A wire network of four cells at flux 1/3 per square

1 · · ·
2 · · ·
2 3 3 4

Equal digits mark the unit squares of one cell, and thin wires follow the cells' outlines. With f = 1/3 flux quanta per square, bound the lowest eigenvalue λ of (−i d/ds − a)², where a is the vector potential along a wire and junctions are Kirchhoff. In a superconductor, λ sets the Little–Parks shift of Tc.

Bounds are rounded outwards (lower ones down, upper ones up). Percentages come from the printed bounds.

From the picture's lower left corner, the junctions are at A(0, 2), B(1, 2), C(1, 1), D(3, 1), E(1, 0), F(3, 0). A ring of length P whose flux is δ from an integer costs at least (2πδ/P)². Share out each wire's kinetic energy among rings:

cells enclosed | wires | P | flux | level | share | share×level ≥
1 | AB AB′ | 4 | 1/3 | π²/36 | 1/4 | 0.0685
2 | AB AE BC CE | 6 | 2/3 | π²/81 | 1/2 | 0.0609
3 | CD CE DF EF | 6 | 2/3 | π²/81 | 1/2 | 0.0609
4 | DF DF′ | 4 | 1/3 | π²/36 | 1/4 | 0.0685
1, 2, 3 | AB′ AE BC CD DF EF | 12 | 5/3 | π²/324 | 1/4 | 0.0076
2, 3, 4 | AB AE BC CD DF′ EF | 12 | 5/3 | π²/324 | 1/4 | 0.0076

No wire's shares may exceed 1 in all, and each wire collects share×level from every ring through it. The phase θ is for later.

wire | cells beside it | ℓ | θ = 2πf∫x dy | share used | cost per probability
AB | 1, 2 | 1 | 0 | 1 | 0.0685 + 0.0609 + 0.0076 = 0.1370
AB′ | 1 | 3 | −2π/3 | 1/2 | 0.0685 + 0.0076 = 0.0761
AE | 2 | 3 | 0 | 1 | 0.0609 + 0.0076 + 0.0076 = 0.0761
BC | 2 | 1 | −2π/3 | 1 | 0.0609 + 0.0076 + 0.0076 = 0.0761
CD | 3 | 2 | 0 | 1 | 0.0609 + 0.0076 + 0.0076 = 0.0761
CE | 2, 3 | 1 | −2π/3 | 1 | 0.0609 + 0.0609 = 0.1218
DF | 3, 4 | 1 | −2π | 1 | 0.0609 + 0.0685 + 0.0076 = 0.1370
DF′ | 4 | 3 | −8π/3 | 1/2 | 0.0685 + 0.0076 = 0.0761
EF | 3 | 2 | 0 | 1 | 0.0609 + 0.0076 + 0.0076 = 0.0761

The cheapest wire bounds the whole, so λ ≥ 0.0761, set by AB′, AE, BC, CD, DF′ and EF. From above, London's trial state has constant modulus. If its phase winds (0, 1, 1, 0) times around the cells, its loop currents 2πj obey Kirchhoff's equations, with lengths as resistances and winding − flux as the source:

4j₁ − j₂ = −1/3
−j₁ + 6j₂ − j₃ = 1 − 2/3
−j₂ + 6j₃ − j₄ = 1 − 2/3
−j₃ + 4j₄ = −1/3

Thus j = (−4, 3, 3, −4)/57, and Σj×(right side) = 14/171. Times 4π², over the total length 17, this gives λ ≤ 0.1902. The windings (0, 1, 0, 0) give the next-lowest value, 0.3622.

Solving on each wire gives an exact count. The levels below k² number Σ⌊kℓ/π⌋ plus the negative pivots of the Hermitian matrix with diagonal Σ cot kℓ and off-diagonals −Σexp(iθ)/sin kℓ.

Here every kℓ is below π, so only the pivots count.

k | pivots, A to F | count
0.4178 | 2.91, 3.26, 3.54, 2.97, 0.877, 0.0025 | 0
0.4179 | 2.91, 3.26, 3.54, 2.97, 0.876, −0.0022 | 1

The count gives 0.174556 ≤ λ ≤ 0.174641. The rings reach 44% of that upper bound, and London's exceeds it by 8.9%.

The three methods at this and other fields:

flux f | rings' bound, best shares | λ | London's bound | windings
1/12 | 0.0297 | 0.0422 to 0.0423 | 0.0425 | (0, 0, 0, 0)
1/6 | 0.0772 | 0.156 to 0.157 | 0.170 | (0, 0, 0, 0)
1/4 | 0.116 | 0.209 to 0.210 | 0.249 | (0, 0, 1, 0)
1/3 | 0.0761 | 0.174556 to 0.174641 | 0.191 | (0, 1, 1, 0)
5/12 | 0.0385 | 0.155 to 0.156 | 0.206 | (0, 1, 1, 0)
1/2 | 0.111 | 0.158 to 0.159 | 0.302 | (0, 1, 1, 1)